Three qubits on a chain with Heisenberg exchange, and two modes with transverse and rotating-wave coupling

With Pauli matrices X, Y, Z and untruncated oscillators a and b, in units of a's quantum,
H = 0.5(Z₁ + Z₂) + Z₃ − 0.5(X₁X₂ + Y₁Y₂ + Z₁Z₂ + X₂X₃ + Y₂Y₃ + Z₂Z₃) + a†a + 0.5b†b + 0.5(X₁ − X₃)(a + a†) + [(0.4X₂ − 0.4iY₂)b† + h.c.].
Bound the ground energy E from below, by sums of squares and by constraints on the ground state's moments.

Bounds are rounded outwards (lower ones down, upper ones up). Gaps and percentages come from the printed numbers, unless stated otherwise.

H is real and commutes with Z₁Z₂Z₃(−1)^(a†a + b†b). A Ritz state with up to 10 quanta gives E ≤ −3.18195030, which is S ≈ 0.182 below the uncoupled level at −3.000. Dropping the squares A†A with A = 0.5(X₁ − X₃) + a and 0.5A†A with A = 0.8X₂ − 0.8iY₂ + b leaves −1.14 + 0.5Z₁ − 0.14Z₂ + Z₃ − 0.5(X₁X₂ + Y₁Y₂ + Z₁Z₂ − X₁X₃ + X₂X₃ + Y₂Y₃ + Z₂Z₃), so E ≥ −3.5582, a gap of 2.1 S.

Any other squares A†A may be dropped too, if what remains acts on the qubits alone. Letting A combine a, a†, b, b† and qubit operators of the same symmetry gives −3.1906, closing 98% of that gap. Further terms in A, the best pair first, with the runners-up in brackets:
X₁Z₂X₃a and X₁Z₂X₃a†: −3.18247, 99.9% closed (in their place, the pair with X₁X₃a would reach about −3.18257 and that with Z₁Z₂a −3.18289).

Pruned and rounded, such a certificate is H = R + Σ Qᵢⱼvᵢ†vⱼ, with Q positive semidefinite and given by its lower triangle:
v = (X₁, iY₁, X₂, iY₂, X₃, iY₃, iY₁Z₂, a, a†, b),
Q = [0.313; −0.214, 0.175; −0.01, 0.012, 0.325; 0.016, −0.013, −0.322, 0.324; −0.341, 0.252, 0.015, −0.018, 0.388; 0.303, −0.245, −0.018, 0.018, −0.358, 0.349; 0.035, −0.028, −0.002, 0.002, −0.042, 0.04, 0.007; 0.357, −0.137, 0.013, 0.01, −0.317, 0.194, 0.023, 0.874; 0.143, −0.137, −0.013, 0.01, −0.183, 0.194, 0.023, 0, 0.126; 0, 0, 0.4, −0.4, 0, 0, 0, 0, 0, 0.5].
Expanding reproduces H's terms with oscillators, for example:
X₁a: 0.357 + 0.143 = 0.5
X₃a: −0.317 − 0.183 = −0.5
X₂b: 0.4
iY₂b: 0.4
a†a: 0.874 + 0.126 = 1
b†b: 0.5
iY₁a: 0.137 − 0.137 = 0
X₂a: 0.013 − 0.013 = 0
iY₂a: −0.01 + 0.01 = 0
iY₃a: −0.194 + 0.194 = 0
What remains is R = −2.007 + 0.072Z₁ − 0.088Z₂ + 0.284Z₃ − 0.48X₁X₂ − 0.47Y₁Y₂ − 0.43Z₁Z₂ + 0.682X₁X₃ + 0.49Y₁Y₃ − 0.53X₂X₃ − 0.536Y₂Y₃ − 0.5Z₂Z₃ − 0.08Y₁Z₂Y₃, whose lowest eigenvalue gives E ≥ −3.215. This short version closes 91% of the first gap.

Allowing every A that is linear in the oscillators is the same as minimizing ⟨H⟩ over moments of degree 2 with all ⟨A†A⟩ ≥ 0, and gives −3.181963. An eigenstate also has ⟨[H, O]⟩ = 0, which that optimum violates. Of the most violated cases, these four gain most, with shares from unrounded bounds:
[H, X₁X₃b²] = −0.8X₁X₂X₃b + 0.8iX₁Y₂X₃b − X₁X₃b² + 2iX₁Y₃b² + iY₁X₃b² + i(X₁Y₂Z₃b² − X₁Z₂Y₃b² − Y₁Z₂X₃b² + Z₁Y₂X₃b²) has the mean −0.0024. Imposed alone, it closes 2.0% of what is left.
[H, X₁Z₃a] = −0.5Z₃ + 0.5iX₁Y₃ − X₁Z₃a + iY₁Z₃a + i(X₁X₂Y₃a − X₁Y₂X₃a − Y₁Z₂Z₃a + Z₁Y₂Z₃a) + i(X₁Y₃a² + X₁Y₃a†a) has the mean −6.4e-4. Imposed alone, it closes 1.4% of what is left.
[H, X₁X₃a²] = X₁a − X₃a − 2X₁X₃a² + 2iX₁Y₃a² + iY₁X₃a² + i(X₁Y₂Z₃a² − X₁Z₂Y₃a² − Y₁Z₂X₃a² + Z₁Y₂X₃a²) has the mean −0.0013. Imposed alone, it closes under 1% of what is left.
[H, Z₁X₃a] = 0.5Z₁ − 0.5iY₁X₃ − Z₁X₃a + 2iZ₁Y₃a − i(X₁Y₂X₃a − Y₁X₂X₃a − Z₁Y₂Z₃a + Z₁Z₂Y₃a) − i(Y₁X₃a² + Y₁X₃a†a) has the mean −6.3e-4. Imposed alone, it closes under 1% of what is left.
A ground state has ⟨O†[H, O]⟩ ≥ 0 as well, since O cannot lower its energy. The cases that limit the fourth moments are
O = a²: ⟨X₁a†²a − X₃a†²a + 2a†²a²⟩ ≤ 0.
O = ab: ⟨0.4X₂a†b†a − 0.4iY₂a†b†a + 0.5(X₁a†b†b − X₃a†b†b) + 1.5a†b†ab⟩ ≤ 0.
O = b²: ⟨0.8X₂b†²b − 0.8iY₂b†²b + b†²b²⟩ ≤ 0.

In the table O runs over the products whose commutator fits the degree, and ⟨Oᵢ†[H, Oⱼ]⟩ is a positive matrix. A row keeps the bound from a subset of its constraints if that came out higher.
constraints | moments | lower bound | gap/S | time
degree 2: squares | 251 | −3.181963 | 7.0e-5 | 60 ms
and [H, O] | 251 | −3.18195051 | 1.2e-6 | 80 ms
and O†[H, O] | 251 | −3.18195043 | 7.1e-7 | 0.3 s
degree 4: squares alone | 1143 | −3.181963 | 7.0e-5 | 2 s
and O†[H, O] for O = a², ab, b² | 1143 | −3.18195076 | 2.5e-6 | 4 s
and [H, O] | 1143 | −3.18195032* | 1.1e-7 | 7 s
and O†[H, O] | 1143 | −3.18195032* | 1.1e-7 | 30 s
*Proved, but the solver was too inaccurate to tell whether these constraints give more.
Squares of degree 4 alone gain nothing, as their quartic terms cannot cancel. The solver's residuals are bounded with the ground state's ‖aᵏψ‖ ≤ 1 and ‖bᵏψ‖ ≤ 1.6ᵏ, which follow from taking those powers for O. Maximizing ⟨H⟩ under the last row's constraints gives E ≤ −3.18161 with no trial state.

With ⟨H⟩ held below the Ritz bound, the sixth row encloses these moments of the equal mixture of ground states:
moment | first row's optimum (uncertified) | proved
⟨Z₁⟩ | −0.909 | [−0.9087, −0.9086]
⟨Z₂⟩ | −0.999 | [−0.9987, −0.9986]
⟨Z₃⟩ | −0.948 | [−0.9483, −0.9482]
⟨X₁X₂⟩ | −0.011 | [−0.0110, −0.0109]
⟨Y₁Y₂⟩ | 0.028 | [0.0281, 0.0282]
⟨Z₁Z₂⟩ | 0.908 | [0.9078, 0.9079]
⟨X₂X₃⟩ | −0.030 | [−0.0300, −0.0299]
⟨Y₂Y₃⟩ | 0.023 | [0.0226, 0.0227]
⟨Z₂Z₃⟩ | 0.948 | [0.9479, 0.9480]